20 spins with all-to-all anisotropic exchange: bounds from sums of squares

20 spins ½ in a fully symmetric state have antiferromagnetic couplings along x and ferromagnetic ones along y, in a field (0, 0, 50). On the 21 states of S = 10, with [S_x, S_y] = iS_z,
H = 2 S_x² − S_y² − 50 S_z.
Bound the lowest eigenvalue E.

Bounds are rounded outwards (lower ones down, upper ones up). Gaps and percentages come from the printed numbers, unless stated otherwise.

A coherent state along the unit vector n has ⟨S_x²⟩ = 95 n_x² + 5, so ⟨H⟩ = 190 n_x² − 95 n_y² − 500 n_z + 5. At n = (0, 0, 1), E ≤ −495.00. At the unrounded minimum the curvatures of ⟨H⟩/S are 31.00 and 88.00, so harmonic fluctuations would lower its −495.000 by (√88.00 − √31.00)²/4, to −498.635 (uncertified). With m the projection on the unrounded best n, the states m = 9 and 8 lie 59.5 and 118 above m = 10, and |⟨10|H|8⟩| ≈ 20.7. Mixing m ≥ 8 gives E ≤ −498.517, m ≥ 6 gives E ≤ −498.782 and m ≥ 2 gives E ≤ −498.797.

Berezin–Lieb. H is an integral over coherent-state projectors, which resolve the identity, of a function found by S_x → 11 n_x and S_x² → 11·11.5 n_x² − 5.5. So E is at least that function's minimum on the sphere. The function is 253 n_x² − 126.5 n_y² − 550 n_z − 5.5. Adding 274.505 (n² − 1) and completing squares, E ≥ −5.5 − 274.505 − 275²/274.505 ≥ −555.51.

Real squares. Adding 2.4 times the Casimir S_x² + S_y² + S_z² = 110 gives H + 264 = 4.4 S_x² + 1.4 S_y² + 2.4 S_z² − 50 S_z. Completing each square, E ≥ −264 − 25²/2.4 ≥ −524.42. Equality would need the sharp values S_x = 0, S_y = 0 and S_z ≈ 10.4, against ΔS_x ΔS_y ≥ |⟨S_z⟩|/2 ≈ 5.2.

Complex squares are positive too, and bring in the commutators:
A = 4.39 S_x + 2.47 iS_y, A†A = 19.2721 S_x² + 6.1009 S_y² − 10.8433 S_z,
B = 2.39 S_z − 23.765, B†B = 5.7121 S_z² − 113.5967 S_z + 564.775225.
With 2.39 times the Casimir,
H + 262.9 = 4.39 S_x² + 1.39 S_y² + 2.39 S_z² − 50 S_z = A†A/4.39 + B†B/2.39 + r S_y² − 23.765²/2.39,
where r = 1.39 − 2.47²/4.39 ≈ 0.00027 > 0. So E ≥ −262.9 − 23.765²/2.39 ≥ −499.21.

Diagonalization gives E ≤ −498.79792, which is about 3.80 below the best coherent state's −495.000. Gaps are shares of that 3.80. The ground state's unrounded moments give ⟨A†A/4.39⟩ ≈ 0.051, ⟨B†B/2.39⟩ ≈ 0.36 and ⟨r S_y²⟩ ≈ 0.0023. The harmonic estimate is too high by 4.3%. The best sums of squares of polynomials of degree d in the spin give these bounds, beside the (uncertified) moments of their dual solutions. Each row has its own certificate, which isn't printed, so d = 1 can beat the rounded squares above.
d | operators | E ≥ | gap | ⟨S_x²⟩ | ⟨S_y²⟩ | ⟨S_z²⟩ | ⟨S_z⟩ | time
1 | 4 | −499.20386 | 11% | 2.79 | 8.80 | 98.40 | 9.92 | 20 ms
2 | 9 | −498.79793 | 0.00026% | 2.97 | 8.29 | 98.74 | 9.93 | 50 ms
exact | – | −498.79793 | – | 2.97 | 8.29 | 98.74 | 9.93 | –

For other spins, with the linear terms multiplied by S/10, the energy, that scale and each method's gap are below. The row S = 10 uses the figures above, and the others unrounded ones.
S | E ≤ | scale | Berezin–Lieb | real squares | d = 1 | d = 2
5/2 | −30.80 | 0.803 | 1831% | 769% | 48% | ≤0.01%
5 | −124.29 | 1.80 | 1599% | 704% | 22% | ≤0.01%
10 | −498.79 | 3.80 | 1492% | 674% | 11% | 0.00026%
20 | −1997.81 | 7.81 | 1442% | 660% | 5.3% | ≤0.01%
40 | −7995.84 | 15.8 | 1418% | 653% | 2.6% | ≤0.01%